Bounds along a uniform stretch of two electrons on charges 5/2 and 3/2

Two electrons move in the continuum around fixed point charges: X(1) and X(2) are a distance R apart. In atomic units Ĥ = h₁ + h₂ + 1/r₁₂ + 3.75/R, with h = −∇²/2 − (5/2)/r_X(1) − (3/2)/r_X(2), and the last term of Ĥ is the Coulomb energy among the centres. A third electron is also added, with its own h and repulsions. The point group is C∞v, of whose rotations about the z axis only multiples of 45° are used to sort the states. Enclose the lowest singlet, triplet, doublet and quartet at R = 0.6, 1.25 and 2.5, and the two-electron levels between those sizes.

Bounds are rounded outwards (lower ones down, upper ones up), with a²L rounded down and the tangents' coefficients up. Gaps come from the printed numbers.

Certified lower bounds on the lowest few levels of h are:

R | 1σ | 2σ | 1π | 3σ
0.6 | −5.628 | −2.316 | −1.871 | −1.660
1.25 | −4.395 | −2.561 | −1.652 | −1.414
2.5 | −3.732 | −2.149 | −1.345 | −1.220

The electrons' repulsion is positive, so filling those levels gives a lower bound, called bare. Bazley's bound restores part of the repulsion, by the Cauchy–Schwarz inequality 1/r₁₂ ≥ (Q r₁₂ Q)⁻¹ on a set Q of orbital pairs. Correlated Gaussians give the upper bound. If that lies below Bazley's bound ρ on the next level of the same symmetry (or a later one, if several are treated together), their residual, weighted by the inverse kinetic energy, gives a third lower bound (Temple and Lehmann). The lowest singlet has no node and so is totally symmetric, while for other spins the lower bounds are taken over every symmetry and Gaussians are tried in the likeliest. The leading configurations' weights are uncertified. These first tables omit the Coulomb energy among the centres, and give in brackets the gap to the upper bound as a share of the trial function's mean electron repulsion W.

R | lowest singlet found | W | bare | Bazley | ρ | best enclosure
0.6 | ¹Σ⁺ (1σ)² 98% | 1.513 | −11.256 | −9.703 (5.1%) | −6.909 | [−9.62513739, −9.62513346] (0.00026%)
1.25 | ¹Σ⁺ (1σ)² 94% | 1.204 | −8.790 | −7.521 (7.0%) | −6.025 | [−7.4366700, −7.4366599] (0.00084%)
2.5 | ¹Σ⁺ (1σ)² 93%, 1σ 2σ 3% | 1.220 | −7.464 | −6.176 (9.0%) | −5.428 | [−6.06637943, −6.06637067] (0.00072%)

R | lowest triplet found | W | bare | Bazley | ρ | best enclosure
0.6 | ³Σ⁺ 1σ 2σ 97% | 0.792 | −7.944 | −7.107 (1.3%) | −6.714 | [−7.096942, −7.096746] (0.025%)
1.25 | ³Σ⁺ 1σ 2σ 98% | 0.679 | −6.956 | −6.261 (1.6%) | −5.307 | [−6.2499753, −6.2499461] (0.0043%)
2.5 | ³Σ⁺ 1σ 2σ 98% | 0.416 | −5.881 | −5.457 (2.3%) | −4.486 | [−5.4473354, −5.4473238] (0.0028%)

R | lowest doublet found | W | bare | Bazley | ρ | best enclosure
0.6 | ²Σ⁺ | 2.773 | −13.572 | −10.393 (3.5%) | −10.272 | [−10.393, −10.295] (3.5%)
1.25 | ²Σ⁺ | 2.566 | −11.351 | −8.621 (4.8%) | −8.004 | [−8.50603, −8.49659] (0.37%)
2.5 | ²Σ⁺ | 2.056 | −9.613 | −7.480 (6.1%) | −6.575 | [−7.35472, −7.35365] (0.052%)

R | lowest quartet found | W | bare | Bazley | ρ | best enclosure
0.6 | ⁴Σ⁺ | 1.632 | −9.815 | −7.774 (0.97%) | −7.517 | [−7.7721, −7.7582] (0.85%)
1.25 | ⁴Π | 1.597 | −8.608 | −6.822 (1.6%) | −6.651 | [−6.822, −6.7966] (1.6%)
2.5 | ⁴Π | 1.163 | −7.226 | −5.934 (1.8%) | −5.852 | [−5.934, −5.9129] (1.8%)

R | triplet − singlet with Bazley's bounds | with the best
0.6 | [2.51813346, 2.606254] | [2.52819146, 2.52839139]
1.25 | [1.1756599, 1.2710539] | [1.1866846, 1.1867239]
2.5 | [0.60937067, 0.7286762] | [0.61903527, 0.61905563]

Scaling lengths by R turns R²Ĥ into a kinetic energy plus R times a fixed potential, so for the total energy R²E is concave. At each size a, adding the centres' unrounded energy gives totals L ≤ E ≤ U. Chords of a²L bound R²E from below, and the trial function, of kinetic energy T, gives the tangent a²T + a(U − T)R from above. U is raised by 0.0001, which covers the rounding of T for R ≥ a/2.

a | singlet [L, U] | T | a²L | tangent | halfway to the next size
0.6 | [−3.3752, −3.3750] | 6.5217 | −1.2151 | 2.3479 − 5.9380R | E(0.925) ∈ [−4.8, −3.7]
1.25 | [−4.4367, −4.4365] | 4.8170 | −6.9324 | 7.5266 − 11.5668R | E(1.875) ∈ [−5.1, −4.0]
2.5 | [−4.5664, −4.5662] | 4.7488 | −28.5400 | 29.6800 − 23.2875R | —

a | triplet [L, U] | T | a²L | tangent | halfway to the next size
0.6 | [−0.8470, −0.8466] | 5.8015 | −0.3050 | 2.0886 − 3.9888R | E(0.925) ∈ [−3.2, −1.9]
1.25 | [−3.2500, −3.2498] | 5.1305 | −5.0782 | 8.0165 − 10.4753R | E(1.875) ∈ [−4.24, −3.33]
2.5 | [−3.9474, −3.9472] | 4.3456 | −24.6713 | 27.1600 − 20.7320R | —